Handy–Bessis bounds for the potential −4/r + 2r (two dimensions, ℓ = 0)

A particle in two dimensions has H = ½p² + V(r), with V = −4/r + 2r and ħ = m = 1. Its angular momentum is ℓ = 0. Bound the lowest level of this sector, E₀.

Bounds, including derived ones, are rounded outwards (lower ones down, upper ones up). Widths and widening factors come from the printed numbers.

The reduced radial function u obeys −0.5u″ + Uu = Eu, with U = −0.125r⁻² − 4r⁻¹ + 2r, and vanishes at the origin like √r. The lowest state has no node, so μₜ = ∫rᵗ Gu dr, with G = √r, are the moments of a positive measure. For a test function Gh, (H − E)Gh = GR with
  R = −0.5h″ − 0.5r⁻¹h′ + (2r − 4r⁻¹ − E)h.
At E = E₀, ∫GRu dr = 0. Taking h = rᵗ gives
  2μₜ₊₁ − Eμₜ − 4μₜ₋₁ − 0.5t²μₜ₋₂ = 0
With μ₀ = 1, in terms of E and μ₁,
  μ₋₁ = −0.25E + 0.5μ₁
  μ₂ = (32 − E + 2μ₁ + 8Eμ₁)/16
  μ₃ = (32 + 32E − E² + 64μ₁ + 2Eμ₁ + 8E²μ₁)/32
  μ₄ = (256 + 24E + 32E² − E³ + 160μ₁ + 128Eμ₁ + 2E²μ₁ + 8E³μ₁)/64
  μ₅ = (1280 + 480E + 16E² + 32E³ − E⁴ + 576μ₁ + 432Eμ₁ + 192E²μ₁ + 2E³μ₁ + 8E⁴μ₁)/128

Their Hankel matrix must be positive, also when weighted by r⁻¹. For instance,
  μ₂ − μ₁² = (32 − E + 2μ₁ + 8Eμ₁ − 16μ₁²)/16 ≥ 0
  μ₁μ₃ − μ₂² = (−1024 + 64E − E² + 128μ₁ − 252Eμ₁ + 8E²μ₁ + 508μ₁² − 16Eμ₁²)/256 ≥ 0
Where that fails, some h has R > 0, which the integral above forbids at E₀. At E = −34,
  h = r⁷ + 100r⁶ − 300r⁵ + 380r⁴ − 263r³ + 111r² − 28r + 3.49
  h′ = 7r⁶ + 600r⁵ − 1500r⁴ + 1520r³ − 789r² + 222r − 28
  h″ = 42r⁵ + 3000r⁴ − 6000r³ + 4560r² − 1578r + 222
  R = 2r⁸ + 234r⁷ + 2796r⁶ − 9864.5r⁵ + 11794r⁴ − 6490r³ + 1730r² − 205.52r + 8.66 + 0.04r⁻¹
R is positive for r > 0, with minimum 0.23 at r ≈ 0.123. As h > 0 too, the local energy E + R/h exceeds E, and E₀ > −34 (Barta).
At E = −27,
  h = r⁵ − 3r⁴ + 3.6r³ − 2.15r² + 0.69r − 0.095
  h′ = 5r⁴ − 12r³ + 10.8r² − 4.3r + 0.69
  h″ = 20r³ − 36r² + 21.6r − 4.3
  R = 2r⁶ + 21r⁵ − 77.8r⁴ + 92.4r³ − 47.07r² + 10.84r − 1.025 + 0.035r⁻¹
R is positive for r > 0, with minimum 0.0095 at r ≈ 0.372. Here h changes sign at r ≈ 0.386. Kept only where h < 0, so that hR < 0, the test function is a trial state of energy below E, so E₀ < −27.
The table has the best bounds found as more moments are used, each with an exactly checked h. Diagonalization guides the search for E. The interval's width is relative to the first excitation energy in this sector, E₁ − E₀ ≈ 29.8.

moments up to | matrix size | E₀ | width | seconds
r² | 2 | none | — | 0.02
r⁴ | 3 | [−97, −16] | 2.7 | 0.03
r⁶ | 4 | [−42, −28.4] | 0.46 | 0.03
r⁸ | 5 | [−33.4, −31.2] | 0.074 | 0.04
r¹⁰ | 6 | [−31.99, −31.67] | 0.011 | 0.04
r¹² | 7 | [−31.783, −31.740] | 0.0014 | 0.04
r¹⁴ | 8 | [−31.7547, −31.7494] | 1.8×10⁻⁴ | 0.05
r¹⁶ | 9 | [−31.75120, −31.75057] | 2.1×10⁻⁵ | 0.07
r²⁰ | 11 | [−31.750729, −31.7507207] | 2.8×10⁻⁷ | 0.1
r²⁴ | 13 | [−31.7507227, −31.7507226] | 3.4×10⁻⁹ | 0.2

With moments up to r¹⁰: leaving out the matrix weighted by r⁻¹ widens the interval to [−32.01, −7], by a factor of 78. Any positive factor may multiply both the measure and the test function, which changes the recursion. With moments up to r¹⁰, and factors scaled to the diagonalized state's size:

factor | E₀ | width
exp(−3r) | [−31.7518, −31.75053] | 4.3×10⁻⁵
exp(−10r) | [−31.7507227, −31.7507226] | 3.4×10⁻⁹
exp(−20r) | [−159, −31.730] | 4.3

With the factor exp(−10r),
  R = −0.5h″ + (10 − 0.5r⁻¹)h′ + (2r − 50 + r⁻¹ − E)h
  2μₜ₊₁ − [50 + E]μₜ + (10t + 1)μₜ₋₁ − 0.5t²μₜ₋₂ = 0
At E = −31.758,
  h = r⁵ + r⁴ + 3r³ + 5r² + 5.34r + 2.6705
  h′ = 5r⁴ + 4r³ + 9r² + 10r + 5.34
  h″ = 20r³ + 12r² + 18r + 10
  R = 2r⁶ − 16.242r⁵ + 38.758r⁴ − 16.226r³ + 4.47r² − 0.57128r + 0.024739 + 0.0005r⁻¹
R is positive for r > 0, with minimum 0.0043 at r ≈ 0.116. Also h > 0, so E₀ > −31.758.
At E = −31.5,
  h = r³ − 10r² − 10r − 4.97
  h′ = 3r² − 20r − 10
  h″ = 6r − 20
  R = 2r⁴ − 38.5r³ + 196r² − 39.44r + 1.945 + 0.03r⁻¹
R is positive for r > 0, with minimum 0.20 at r ≈ 0.110. Here h changes sign at r ≈ 11.0, so E₀ < −31.5.

moments up to | E₀ with this factor | width | seconds
r² | ≥ −42 | — | 0.02
r⁴ | [−34.6, −31.57] | 0.10 | 0.04
r⁶ | [−31.7513, −31.7500] | 4.4×10⁻⁵ | 0.05
r⁸ | [−31.7507227, −31.7507212] | 5.0×10⁻⁸ | 0.05

Together, these bounds put E₀ in [−31.7507227, −31.7507226].

Perturbation theory about the Coulomb potential −5/r, whose lowest state is √r exp(−10r), multiplies that state by 1 + h₁ + h₂ + …, with
  h₁ = 2r − 0.1r²
  h₂ = (118809r² − 11960r³ + 300r⁴)/60000
Its partial sums, of the terms as rounded, compare with the best bounds on E₀ as follows.

order | energy term | sum | (sum − nearer bound)/(E₁ − E₀)
0 and 1 | −29.8 | −29.80000000 | 0.065
2 | −1.9603 | −31.76030000 | −3.2×10⁻⁴
3 | 0.0077621 | −31.75253790 | −6.1×10⁻⁵
4 | ≈ 0.00148292 | −31.75105498 | −1.1×10⁻⁵
5 | ≈ 0.00027430 | −31.75078068 | −1.9×10⁻⁶
6 | ≈ 0.00004856 | −31.75073212 | −3.2×10⁻⁷

Let E* be the lowest level for ℓ = 1. With test functions r^(3/2) exp(−10r) h,
  R = −0.5h″ + (10 − 1.5r⁻¹)h′ + (2r − 50 + 11r⁻¹ − E)h
  2μₜ₊₁ − [50 + E]μₜ + (10t + 11)μₜ₋₁ − 0.5t(t + 2)μₜ₋₂ = 0
  μ₋₁ = (50 + E − 2μ₁)/11
  μ₂ = (−312 + 3E + 1094μ₁ + 22Eμ₁)/44
  μ₃ = (−15424 − 162E + 3E² + 53336μ₁ + 2194Eμ₁ + 22E²μ₁)/88
At E = −1.5,
  h = r⁷ − 20r⁶ − 5r³ − 0.1r² − 0.34r − 0.026
  h′ = 7r⁶ − 120r⁵ − 15r² − 0.2r − 0.34
  h″ = 42r⁵ − 600r⁴ − 30r − 0.2
  R = 2r⁸ − 88.5r⁷ + 1051r⁶ − 1451.5r⁵ + 470r⁴ + 242.3r³ − 200.83r² + 50.838r − 5.479 + 0.224r⁻¹
R is positive for r > 0, with minimum 0.013 at r ≈ 0.294. Here h changes sign at r ≈ 20.0, so E* < −1.5.
Moments up to r⁸ put E* in [−24, −1.73], and E* − E₀ in [7.7, 30.1].